Temple's bound for H₇⁶⁺ as a piece of the simple cubic lattice

Nuclei 1–7, each of charge 1, are fixed at (0,0,0), (0,0,1), (0,1,1), (1,0,1), (1,1,1), (1,2,1) and (2,1,1), in units of 2.5. An electron in ℝ³, at distances r₁, …, r₇ from them, has H = −½Δ − 1/r₁ − … − 1/r₇ in atomic units. We enclose its ground energy E from a trial function's mean ⟨H⟩ and variance σ².

Bounds are rounded outwards (lower ones down, upper ones up), and gaps come from the printed numbers. Each basis's ⟨H⟩ and Eckart's numerator are rounded up, and ρ and Eckart's denominator down.

The point group Cs makes the sites within {3,4} and {6,7} equivalent. The distances, which the sums use unrounded, are
site | to 1 | to 2 | to 3 | to 4 | to 5 | to 6 | to 7 | others' charge/distance, summed | ⟨H⟩ in its 1s orbital
1 | 0 | 2.5 | 3.54 | 3.54 | 4.33 | 6.12 | 6.12 | 1.52 | −2.01
2 | 2.5 | 0 | 2.5 | 2.5 | 3.54 | 5.59 | 5.59 | 1.84 | −2.31
3 | 3.54 | 2.5 | 0 | 3.54 | 2.5 | 3.54 | 5 | 1.85 | −2.33
5 | 4.33 | 3.54 | 2.5 | 2.5 | 0 | 2.5 | 2.5 | 2.11 | −2.57
6 | 6.12 | 5.59 | 3.54 | 5 | 2.5 | 0 | 3.54 | 1.51 | −2.00

The ground state has no node, so the group leaves it unchanged, and all trial functions below are invariant too. If ρ is at most the next level of that symmetry, then ⟨(H−E)(H−ρ)⟩ ≥ 0, so E ≥ ⟨H⟩ − σ²/(ρ − ⟨H⟩) once ⟨H⟩ < ρ. Birman–Schwinger with N Sturmian shells on each of the 7 sites and a bounded tail certifies these floors under the first three such levels:
N | lowest | second | third | time
2 | −4.53 | −4.52 | −4.51 | 30 ms
4 | −2.88 | −2.73 | −2.54 | 50 ms
6 | −2.73 | −2.47 | −2.17 | 0.1 s
8 | −2.71 | −2.43 | −2.10 | 1.0 s
10 | −2.701 | −2.418 | −2.082 | 3.2 s
So take ρ = −2.42.

As a first trial function u, add up
e^(−r₁²);
e^(−0.12r₂²) + 3e^(−r₂²);
4e^(−rᵢ²) for i = 3,4;
4e^(−0.12r₅²) + 10e^(−r₅²);
−e^(−0.12rᵢ²) + e^(−rᵢ²) for i = 6,7.
With T = −½Δ and V = T − H, normalized u has ⟨T⟩ = 0.455, ⟨V⟩ = 3.040, ‖Tu‖² = 0.788, 2⟨Tu,Vu⟩ = 3.835 and ⟨V²⟩ = 10.225. So ⟨H⟩ is in [−2.586, −2.585] and σ² = ‖Hu‖² − ⟨H⟩² ≈ 0.788 − 3.835 + 10.225 − 6.683, from unrounded integrals, is at most 0.495, which gives E ≥ −2.586 − 0.495/0.165 ≥ −5.59.

Now give each site Gaussians with exponents 0.025×2.5ʲ, j = 0–31 for s, 1–10 for p, 1–6 for d and 2–4 for f, and keep their combinations of that symmetry; the interval integrals take 21 s. Temple uses the Ritz vector, and Lehmann's bound is Temple's maximized over the basis, which grows in j or in angular momentum, whichever gives the smaller σ². The split is the percentage of σ² within 0.12 of a site, from 0.12 to 1.2, and beyond 1.2 (uncertified).
basis | size | ⟨H⟩ | σ² ≤ | split | Temple | Lehmann | its gap/(−E)
s, j≤3 | 20 | −2.616 | 0.378 | 36/51/13 | −4.55 | −4.42 | 67%
s, j≤6 | 35 | −2.663 | 0.257 | 73/17/10 | −3.73 | −3.59 | 34%
s, j≤10 | 55 | −2.664 | 0.0876 | 49/22/29 | −3.03 | −2.98 | 12%
sp, j≤10 | 175 | −2.693 | 0.0455 | 86/5/9 | −2.86 | −2.85 | 5.8%
sp, j≤15 | 200 | −2.6930 | 0.0106 | 39/20/41 | −2.732 | −2.729 | 1.3%
spd, j≤15 | 314 | −2.6952 | 0.00437 | 93/2/5 | −2.712 | −2.711 | 0.59%
spd, j≤20 | 339 | −2.69521 | 0.000728 | 57/11/32 | −2.6979 | −2.6978 | 0.096%
spd, j≤25 | 364 | −2.69521 | 0.000360 | 13/23/64 | −2.6966 | −2.6964 | 0.044%
spdf, j≤25 | 442 | −2.695275 | 9.14×10⁻⁵ | 50/21/29 | −2.69561 | −2.69556 | 0.011%
spdf, j≤31 | 472 | −2.695275 | 5.22×10⁻⁵ | 13/36/51 | −2.69547 | −2.69542 | 0.0054%
In the last row Temple's bound is 5.22×10⁻⁵/0.275 ≈ 0.00019 under ⟨H⟩, and beats the Sturmian floor −2.701.

Raising the top exponent from 23283 to 2.3×10⁶ divides σ² by 6.0 and lifts Temple's bound by 0.014, while the unrounded ⟨H⟩ moves by 7×10⁻⁹. A missing cusp costs variance in proportion to (charge × ψ)² at the site. The best ψ has |ψ| = 0.053 at {1}, |ψ| = 0.19 at {2}, |ψ| = 0.23 at {3,4}, |ψ| = 0.44 at {5} and |ψ| = 0.063 at {6,7}, which, counting every site, predicts shares of 1%, 10%, 31%, 56% and 2%; within 0.12 of the sites, the row spd, j≤15 has 1%, 10%, 30%, 57% and 2%.

Leaving out some of the 472 functions moves the two unrounded bounds as follows:
left out | ⟨H⟩ rises by | Lehmann falls by
j>10 | 6.1×10⁻⁶ | 0.13
exponents up to 0.0625 | 3.4×10⁻⁷ | 5.7×10⁻⁶
p | 0.0013 | 0.021
d | 0.0013 | 0.013
f | 6.2×10⁻⁵ | 0.00083
those on {1} | 0.00041 | 0.0014
those on {2} | 0.0042 | 0.0036
those on {3,4} | 0.014 | 0.048
those on {5} | 0.029 | 0.025
those on {6,7} | 0.0011 | 0.0031

The second level's floor from N = 4, −2.73, is under E itself and can't serve as ρ. With ρ = −2.47 from N = 6, Temple's last gap would be 0.00023 in place of 0.00019. Lehmann's method with two levels under ρ = −2.09 gives E ≥ −2.69534. Its floor for the second level of this symmetry, with the second Ritz value, puts that level in [−2.407378, −2.407297], which is [0.28789, 0.28805] above E. By Eckart's inequality, at most (⟨H⟩ − E)/(ρ − E) ≤ 6.5×10⁻⁵/0.275 ≤ 0.00024 of the last Ritz vector's squared norm lies outside the true state. Altogether −2.69534 ≤ E ≤ −2.695275.